Order of two Bloch levels at Y in an orthorhombic lattice with space group Pmma

A particle in the infinite continuum has H = −∇² + V, with

V = 0.4 C₁ + 0.1 C₂ − 0.4 C₃
C₁ = cos z
C₂ = cos y
C₃ = sin x cos y sin z

The coordinates are the phases bᵢ·r of the cell's reciprocal basis, so ∇² = ∂x² + 1.5∂y² + 0.5∂z², with energies in units of ħ²b₁²/2m. Reciprocal vectors G = (h, j, l) have integer entries, and |G|² = h² + 1.5j² + 0.5l².

At Bloch vector k = (0, 1/2, 0), sector A is even under (x, y, z) → (−x + π, y, z), (x, −y, z) and (x + π, −y, −z). Sector B is even under (−x + π, y, z) and (x + π, y, −z), and odd under (x, −y, z). Bound their lowest levels, E_A and E_B, and Δ = E_B − E_A.

Bounds are rounded outwards (lower ones down, upper ones up). Percentages and bounds on Δ come from the printed numbers.

Term by term V ≥ −(0.4×1 + 0.1×1 + 0.4×1) = −0.9, and subdividing the cell proves V ≥ v = −0.666.

Sector A has symmetrized waves of kinetic energy 0.375, 0.875, 1.875, …, of which nine are needed.

function | kinetic energy t | mean square
f₁ = cos(y/2) | 0.375 | 1/2
f₂ = cos(y/2) cos z | 0.875 | 1/4
f₃ = sin x cos(y/2) sin z | 1.875 | 1/8
f₄ = cos(y/2) cos 2z | 2.375 | 1/4
f₅ = sin x cos(y/2) sin 2z | 3.375 | 1/8
f₆ = cos(3y/2) | 3.375 | 1/2
f₇ = cos(3y/2) cos z | 3.875 | 1/4
f₈ = sin x cos(3y/2) sin z | 4.875 | 1/8
f₉ = sin x cos(3y/2) sin 2z | 6.375 | 1/8

C₁f₁ = f₂
C₂f₁ = (1/2) f₁ + (1/2) f₆
C₃f₁ = (1/2) f₃ + (1/2) f₈
Vf₁ = 0.05 f₁ + 0.4 f₂ − 0.2 f₃ + 0.05 f₆ − 0.2 f₈
C₁f₂ = (1/2) f₁ + (1/2) f₄
C₂f₂ = (1/2) f₂ + (1/2) f₇
C₃f₂ = (1/4) f₅ + (1/4) f₉
Vf₂ = 0.2 f₁ + 0.05 f₂ + 0.2 f₄ − 0.1 f₅ + 0.05 f₇ − 0.1 f₉

So f₁ has energy θ = 0.375 + 0.05 = 0.425, and squared couplings (after normalization) w₂ = 0.4²/2 = 0.08, w₃ = 0.2²/4 = 0.01, w₆ = 0.05² = 0.0025 and w₈ = 0.2²/4 = 0.01. Orthogonal to f₁ and f₂, H ≥ t + v ≥ 1.875 − 0.666 = 1.209. So E = 0.28 is a lower bound if the Schur complement of H − E on f₁ and f₂ is nonnegative. Each other function lowers that by at most the product of its couplings over t + v − E, which leaves 1/2 × [[a, b], [b, c]], with
a = 0.145 − 0.01/0.929 − 0.0025/2.429 − 0.01/3.929 ≥ 0.1306
c = 0.3225 − 0.02/1.429 − 0.0025/2.429 − 0.00125/2.929 − 0.0025/5.429 ≥ 0.3065
b = 0.2
As a > 0 and ac ≥ b², E_A ≥ 0.28. From above, f₁ + u f₂ has energy (0.425 + 0.4 u + 0.4625 u²)/(1 + 0.5 u²), and u = −0.64 gives E_A ≤ 0.298.

Sector B starts at t = 0.375, 0.875, 1.875, …, of which nine are needed.

function | t | mean square
g₁ = sin(y/2) | 0.375 | 1/2
g₂ = sin(y/2) cos z | 0.875 | 1/4
g₃ = sin x sin(y/2) sin z | 1.875 | 1/8
g₄ = sin(y/2) cos 2z | 2.375 | 1/4
g₅ = sin x sin(y/2) sin 2z | 3.375 | 1/8
g₆ = sin(3y/2) | 3.375 | 1/2
g₇ = sin(3y/2) cos z | 3.875 | 1/4
g₈ = sin x sin(3y/2) sin z | 4.875 | 1/8
g₉ = sin x sin(3y/2) sin 2z | 6.375 | 1/8

C₁g₁ = g₂
C₂g₁ = −(1/2) g₁ + (1/2) g₆
C₃g₁ = −(1/2) g₃ + (1/2) g₈
Vg₁ = −0.05 g₁ + 0.4 g₂ + 0.2 g₃ + 0.05 g₆ − 0.2 g₈
C₁g₂ = (1/2) g₁ + (1/2) g₄
C₂g₂ = −(1/2) g₂ + (1/2) g₇
C₃g₂ = −(1/4) g₅ + (1/4) g₉
Vg₂ = 0.2 g₁ − 0.05 g₂ + 0.2 g₄ + 0.1 g₅ + 0.05 g₇ − 0.1 g₉

Here θ = 0.375 − 0.05 = 0.325, and w₂ = 0.4²/2 = 0.08, w₃ = 0.2²/4 = 0.01, w₆ = 0.05² = 0.0025 and w₈ = 0.2²/4 = 0.01. Keeping g₁ and g₂, with E = 0.181 below 1.875 − 0.666:
a = 0.144 − 0.01/1.028 − 0.0025/2.528 − 0.01/4.028 ≥ 0.1308
c = 0.322 − 0.02/1.528 − 0.0025/2.528 − 0.00125/3.028 − 0.0025/5.528 ≥ 0.307
b = 0.2
As a > 0 and ac ≥ b², E_B ≥ 0.181. From above, g₁ + u g₂ has energy (0.325 + 0.4 u + 0.4125 u²)/(1 + 0.5 u²), and u = −0.64 gives E_B ≤ 0.198.

So far −0.117 ≤ Δ ≤ −0.082, which already puts B lower. Now let P project on a sector's n functions of least kinetic energy, listed above or not. Ritz's upper bound ignores the rest. Schur's lower bound keeps the couplings to them, but lowers V to −0.666 among them. Aronszajn's lowers W = V + 0.666 ≥ 0 to WP(PWP)⁻¹PW, and also bounds the second level, which Temple's inequality needs.

sector | n | Ritz (upper) | Schur | Aronszajn | Temple | (upper − best lower)/splitting | time
A | 1 | 0.43 | 0.01 | 0.08 | −0.06 | 348% | 4 ms
A | 3 | 0.2925 | 0.2844 | 0.2847 | 0.2666 | 7.8% | 4 ms
A | 7 | 0.2884 | 0.2862 | 0.2863 | 0.2770 | 2.1% | 4 ms
A | 16 | 0.2865451 | 0.2865404 | 0.2865404 | 0.2864904 | 0.0047% | 5 ms
A | 36 | 0.28654099 | 0.28654076 | 0.28654076 | 0.28653708 | 0.00023% | 7 ms
B | 1 | 0.33 | −0.03 | 0.04 | −0.06 | 289% | 4 ms
B | 3 | 0.1925 | 0.1841 | 0.1846 | 0.1639 | 7.9% | 4 ms
B | 7 | 0.1881 | 0.1857 | 0.1857 | 0.1753 | 2.4% | 4 ms
B | 16 | 0.1860344 | 0.1860291 | 0.1860291 | 0.1859713 | 0.0053% | 5 ms
B | 36 | 0.18602970 | 0.18602944 | 0.18602944 | 0.18602518 | 0.00026% | 7 ms

Hence −0.10051155 ≤ Δ ≤ −0.10051106, and B is lower. Among all the levels at this k (uncertified), E_A is band 2 and E_B is band 1.

First-order perturbation theory gives Δ = −0.1. Second order gives 0.425 − 0.08/0.5 − 0.01/1.5 − 0.0025/3 − 0.01/4.5 ≈ 0.255 for A, which is provably too low, by about 31% of |Δ|. For B it gives 0.325 − 0.08/0.5 − 0.01/1.5 − 0.0025/3 − 0.01/4.5 ≈ 0.155, which is provably too low, by about 31% of |Δ|.

Against E_A ≈ 0.286541, at n = 7 the Ritz value, 0.288340, is 0.001799 too high and the Schur bound, 0.286291, is 0.000250 too low. The omitted part of the state has mean kinetic energy 5.0 and mean potential −0.12 (uncertified), where the bound assumes −0.666. Giving every omitted function the least of their kinetic energies, 4.375, makes the Schur bound 0.285918, which multiplies its error by 2.5. Using the floor −0.9 instead makes the Schur bound 0.286165, which multiplies its error by 1.5.